Two-sided bounds on the ionization energies of pyruvic acid

Pyruvic acid, C₃H₄O₃, has the SMILES CC(=O)C(=O)O, whose order numbers its heavy atoms. The conformer taken has these (x, y, z) in Å and their images under x → −x: C1 (0, 0.50, 1.42), C2 (0, −0.57, 0.35), O3 (0, −1.76, 0.57), C4 (0, −0.03, −1.10), O5 (0, 1.15, −1.36), O6 (0, −1.02, −2.01), H on C1 (0.88, 1.14, 1.31), H on C1 (0, 0.03, 2.40), H on O6 (0, −0.58, −2.88). Ĥ is the Coulomb Hamiltonian of 8 electrons (38 more are frozen) in 8 orbitals: 18a′² 3a″² 4a″² 19a′² of Hartree–Fock (RHF) in cc-pVDZ, and the span of their 4 most occupied MP2 natural virtuals. Its rounded integrals define a finite-basis problem, not the continuum one. Energies are in eV, with totals counted from E(RHF) = −340.558 Eh. The Fock levels are 18a′ −14.09 (56% on O5), 3a″ −14.05 (48% on O3), 4a″ −13.57 (53% on O5), 19a′ −11.71 (44% on O3), 5a″ 6.15 (32% on C2), 6a″ 12.48 (38% on C4), 20a′ 21.83 and 21a′ 25.56. Percentages are uncertified weights of orbitals on atoms and, below, of vectors in excitations i → a of the RHF determinant (only the largest are listed).

ψ is the lowest of 900 ¹A′ states (in Cs). Bound the vertical ionization energies I₁ ≤ I₂ ≤ …, counted within each symmetry, to ²A′ and ²A″ states of C₃H₄O₃⁺ in the same orbitals, with trial spaces of up to n + 1 holes and n particles (1h, 2h1p, …) and sharp floors under higher levels. Bounds are rounded outwards. Widths are taken from the printed bounds; other table entries, intermediate steps and diagnostics use unrounded values.

As exceptions, the intervals for I + ε and comparisons between bounds come from the printed numbers. In the tables, the Ritz value θ₁ is an upper bound, and so is rounded up.

A converged Temple bound fixes ψ's energy at −2.0757. Counted from there, Ritz values θ_j are upper bounds on I_j. Let W be the Gram matrix of their residuals, with W₁₁ = σ₁². Let β_m be level m + 1, rounded down after an untimed diagonalization and proved by a Cholesky factorization, so that I_(m+1) ≥ β_m. If θ_m < β_m, the eigenvalues of the m×m matrix θ_j δ_jk − W_jk/√((β_m − θ_j)(β_m − θ_k)) are lower bounds on I₁ to I_m (Lehmann; Temple for m = 1).

²A′ has 1176 states, beginning with 92% 19a′ hole, 90% 18a′ hole, 78% 4a″ 19a′ → 5a″ and 70% 3a″ 19a′ → 5a″, and β₁ = 13.07, β₂ = 19.66 and β₃ = 19.95. The bare 19a′ hole has θ = 11.709 + 2.076, and 28% of its variance is from 2h1p terms; its largest part is 8.3% 18a′ 4a″ 19a′ → 6a″ 20a′. At 3h2p, θ₁ = 11.163, θ₂ = 13.242, W₁₁ = 9.402, W₂₂ = 10.76 and |W₁₂| = 0.2870. Temple gives I₁ ≥ 11.163 − 9.402/(13.07 − 11.163) ≈ 6.23. For m = 2 the diagonal is 11.163 − 9.402/8.497 = 10.06 and 13.242 − 10.76/6.418 = 11.57, and the coupling 0.2870/√(8.497×6.418) = 0.0389, so I₁ ≥ 10.05 and I₂ ≥ 11.56.
space | size | ms | θ₁ | σ₁ | I₁ ≥ (m = 1) | I₁ ≥ (m = 2) | I₁ ≥ (m = 3) | I₂ without β₁
1h | 2 | 2 | 13.79 | 10.3 | – | −15.71 | – | [−4.09, 16.17]
2h1p | 34 | 2 | 12.58 | 8.14 | −122 | 2.32 | – | [3.92, 14.49]
3h2p | 206 | 4 | 11.17 | 3.07 | 6.23 | 10.05 | – | [11.56, 13.25]
4h3p | 588 | 20 | 11.07 | 1.71 | 9.61 | 10.72 | 10.27 | [12.74, 13.11]
5h4p | 970 | 81 | 11.030 | 0.485 | 10.914 | 11.002 | 11.003 | [13.039, 13.081]
6h5p | 1142 | 120 | 11.0274 | 0.161 | 11.0147 | 11.0244 | 11.0245 | [13.0746, 13.0775]
At 2h1p, m = 2 is 13 times as tight as Temple.

²A″ has 1176 states, beginning with 86% 4a″ hole, 85% 3a″ hole, 75% 19a′² → 5a″ and 93% 18a′ 19a′ → 5a″, and β₁ = 13.93, β₂ = 18.13 and β₃ = 19.42. The bare 4a″ hole has θ = 13.573 + 2.076, and 17% of its variance is from 2h1p terms; its largest part is 8.0% 3a″ 4a″ 19a′ → 5a″ 21a′. At 4h3p, Temple gives I₁ ≥ 13.691 − 1.461²/(13.93 − 13.691) > 4.74.
space | size | ms | θ₁ | σ₁ | I₁ ≥ (m = 1) | I₁ ≥ (m = 2) | I₁ ≥ (m = 3) | I₂ without β₁
1h | 2 | 1 | 15.65 | 9.14 | – | −29.39 | – | [−17.99, 16.13]
2h1p | 34 | 2 | 15.00 | 7.81 | – | −11.26 | – | [−4.45, 15.46]
3h2p | 206 | 3 | 13.76 | 2.45 | −19.73 | 12.22 | −17.68 | [12.60, 14.03]
4h3p | 588 | 15 | 13.70 | 1.46 | 4.74 | 13.19 | 13.31 | [13.48, 13.97]
5h4p | 970 | 78 | 13.668 | 0.360 | 13.172 | 13.638 | 13.645 | [13.912, 13.937]
6h5p | 1142 | 120 | 13.6668 | 0.119 | 13.6128 | 13.6635 | 13.6642 | [13.9318, 13.9354]
At 4h3p, m = 3 is 23 times as tight as Temple.

The best bounds, including those from β, compare with Koopmans' theorem (ε is the Fock level, as rounded) as follows, for the distinct tabulated levels enclosed to within 2 eV:
state | largest part | I | width/I | Koopmans' −ε | I + ε
1 ²A′ | 92% 19a′ hole | [11.0245, 11.0274] | 0.026% | 11.71 | [−0.6855, −0.6826]
2 ²A′ | 90% 18a′ hole | [13.0746, 13.0775] | 0.022% | 14.09 | [−1.0154, −1.0125]
1 ²A″ | 86% 4a″ hole | [13.6642, 13.6668] | 0.019% | 13.57 | [0.0942, 0.0968]
2 ²A″ | 85% 3a″ hole | [13.9318, 13.9354] | 0.026% | 14.05 | [−0.1182, −0.1146]

So 2 ²A′ lies at least 0.5867 eV below 1 ²A″, against Koopmans' order.